Spin conditions in density-matrix bounds: VH, (6e, 7o)

The bond length is set to 1.70 Å. H is the Coulomb Hamiltonian of 6 electrons in the 7 natural orbitals of a CASSCF/cc-pVDZ solution, averaged equally over ⁵A₂ and ³A₂, with 9 inner orbitals (5 a₁, 2 b₁, 2 b₂) kept full. This finite model is defined by its integrals in double precision, and its lower bounds say nothing about the continuum.

Orbitals (C2v labels; main atomic weights; outer means beyond the valence shells):
1 (a₁): σ; H 1s 77%, V 4s 13%
2 (a₁): V 4sσ
3 (a₁): V 3dδ
4 (b₁), 5 (b₂): V 3dπ
6 (a₁): partly outer σ
7 (a₂): V 3dδ

The determinant Φ with occupations |2111100⟩ and unpaired spins up lies at −943.4488 hartree. E is H's lowest quintet eigenvalue, in millihartree (mEh) from there, and −E will be called the correlation energy. How much does each way of imposing the spin tighten the lower bound, and can the bounds order the quintet and the triplet of this H?

Energy bounds are rounded outwards (lower ones down, upper ones up). The gaps and percentages that follow come from the printed numbers, and are rounded up where marked ≤.

⟨H⟩ is linear in the one- and two-electron density matrices (the moments), so its minimum under conditions that every state obeys is a lower bound, here certified in interval arithmetic. The minimizing moments are called the optimum. With annihilators a, occupations n = a†a and their total N, ⟨B†B⟩ ≥ 0 for any linear combination B of monomials aa (D), a†a† (Q) or a†a (G). For aaa (T1) or a†aa (T2), the three-electron terms cancel in ⟨B†B + BB†⟩ ≥ 0. T2′ is ⟨B†B + CC†⟩ ≥ 0, where C is of type a†aa and B adds single annihilators to it.

Full CI (35 ⁵A₂ functions) gives a state Ψ with the leading weights |2111100⟩ 0.987, |0111120⟩ 0.0084, |0211110⟩ 0.0018, |1111110⟩ 0.00096, |1011120⟩ 0.00085, |1211100⟩ 0.00042 and occupations 1.977, 1.001, 1.000, 1.000, 1.000, 0.021, 0.001. Ψ proves E ≤ −14.550 and is numerically exact, so a lower bound's gap to that is its own slack. The lowest singlet (¹A₁, led by |2112000⟩ 0.490, |2110200⟩ 0.490) is at most 87.2, the lowest triplet (³A₂, led by |2111100⟩ 0.985, |0111120⟩ 0.0082) is at most 10.154 and the lowest septet (⁷A₁, led by |1111101⟩ 0.954, |0111111⟩ 0.036) is at most 233.3.

With only ⟨X(N − 6)⟩ = 0, for X = 1 or a†a, every spin is admitted. ⟨X(S_z − 2)⟩ = 0 admits every S ≥ 2. ⟨S²⟩ = 6 on spin-averaged moments admits mixtures, such as 3/5 triplet and 2/5 septet (3/5×2 + 2/5×12 = 6). Those trial states give 3/5×10.154 + 2/5×233.3 ≈ 99.4, which is above E, so this mixture does no harm. One can also fix ⟨S²⟩ together with any S_z of the quintet. In the top component, S_z = 2, which is Ψ's and has 5 ↑ and 1 ↓ electrons, ⟨S₋S₊⟩ = 6 − 2×3 = 0, so ⟨XS₊⟩ = 0 as well.

Lower bounds on E, with gaps over the correlation energy:
imposed | moments | DQG | DQG+T1 | DQG+T1+T2′ | seconds | ⟨S²⟩ at DQG
no spin | 215 | −15.815 (8.7%) | −14.912 (2.5%) | −14.559 (0.062%) | 0.1/0.2/1.0 | 6.02
S², averaged | 215 | −15.789 (8.5%) | −14.790 (1.6%) | −14.558 (0.055%) | 0.1/0.2/0.9 | 6.00
S_z = 2 alone | 513 | −14.552 (≤ 0.014%) | −14.551 (≤ 0.0069%) | −14.551 (≤ 0.0069%) | 0.3/0.5/3.6 | 6.00
S², S_z = 0 | 513 | −15.701 (7.9%) | −14.770 (1.5%) | −14.556 (0.041%) | 0.3/0.6/4.0 | 6.00
S², S_z = 1 | 513 | −15.281 (5.0%) | −14.672 (0.84%) | −14.555 (0.034%) | 0.3/0.5/3.5 | 6.00
S², S_z = 2, S₊ | 513 | −14.552 (≤ 0.014%) | −14.551 (≤ 0.0069%) | −14.551 (≤ 0.0069%) | 0.3/0.5/3.0 | 6.00

The top component closes 99.8% of the averaged DQG gap. In a true quintet, the projection theorem gives that component's n↑, n↓ = n/2 ± 1/3 ⟨s·S⟩ for an orbital with occupation n and spin s. At the DQG optima (uncertified):
orbital | n↑, n↓ in Ψ | top component | averaged n | averaged ⟨s·S⟩ | implied n↑, n↓
1 | 0.990, 0.987 | 0.990, 0.987 | 1.975 | 0.000 | 0.988, 0.988
2 | 0.998, 0.003 | 0.998, 0.003 | 0.999 | 1.475 | 0.991, 0.008
3 | 1.000, 0.000 | 1.000, 0.000 | 1.000 | 1.503 | 1.001, −0.001
4 | 1.000, 0.000 | 1.000, 0.000 | 1.000 | 1.508 | 1.003, −0.003
5 | 1.000, 0.000 | 1.000, 0.000 | 1.000 | 1.508 | 1.003, −0.003
6 | 0.012, 0.009 | 0.012, 0.009 | 0.023 | 0.006 | 0.014, 0.010
7 | 0.000, 0.000 | 0.000, 0.000 | 0.003 | 0.001 | 0.002, 0.001
No quintet has n₄↑ = 1.003, n₄↓ = −0.003, n₅↑ = 1.003 or n₅↓ = −0.003.

With averaged moments, the DQG optimum violates T1, for example on orbitals 1 [σ], 2 [V 4sσ] and 6 [partly outer σ]. For B = a₆↑a₂↑a₁↑ (braces are anticommutators), {B†, B} = n₁↑n₂↑n₆↑ + (1−n₁↑)(1−n₂↑)(1−n₆↑) = 1 − n₁↑ − n₂↑ − n₆↑ + n₁↑n₂↑ + n₁↑n₆↑ + n₂↑n₆↑ has the mean 0.001 in the averaged Ψ, but −0.006 in that optimum.

With averaged moments, the DQG optimum violates T2, for example on orbitals 1 [σ] and 2 [V 4sσ]. For B = a†₁↓a₂↑a₁↑, {B†, B} = n₁↑(1−n₁↓)n₂↑ + (1−n₁↑)n₁↓(1−n₂↑) = n₁↓ − n₁↑n₁↓ + n₁↑n₂↑ − n₁↓n₂↑ has the mean 0.001 in the averaged Ψ, but −0.006 in that optimum.

The triplet is bounded with averaged moments and ⟨S²⟩ = 2. With the top component's bounds and the two trial energies, that encloses its height above the quintet.
conditions | triplet ≥ | at least | at most
DQG | 6.92 | 6.92 − (−14.550) = 21.470 | 10.154 − (−14.552) = 24.706
DQG+T1 | 9.297 | 9.297 − (−14.550) = 23.847 | 10.154 − (−14.551) = 24.705
DQG+T1+T2′ | 10.111 | 10.111 − (−14.550) = 24.661 | 10.154 − (−14.551) = 24.705
DQG proves that the quintet is the lower of the two in these orbitals, and the last rung pins the splitting to a width of 0.044, or 0.18% of the trial energies' difference.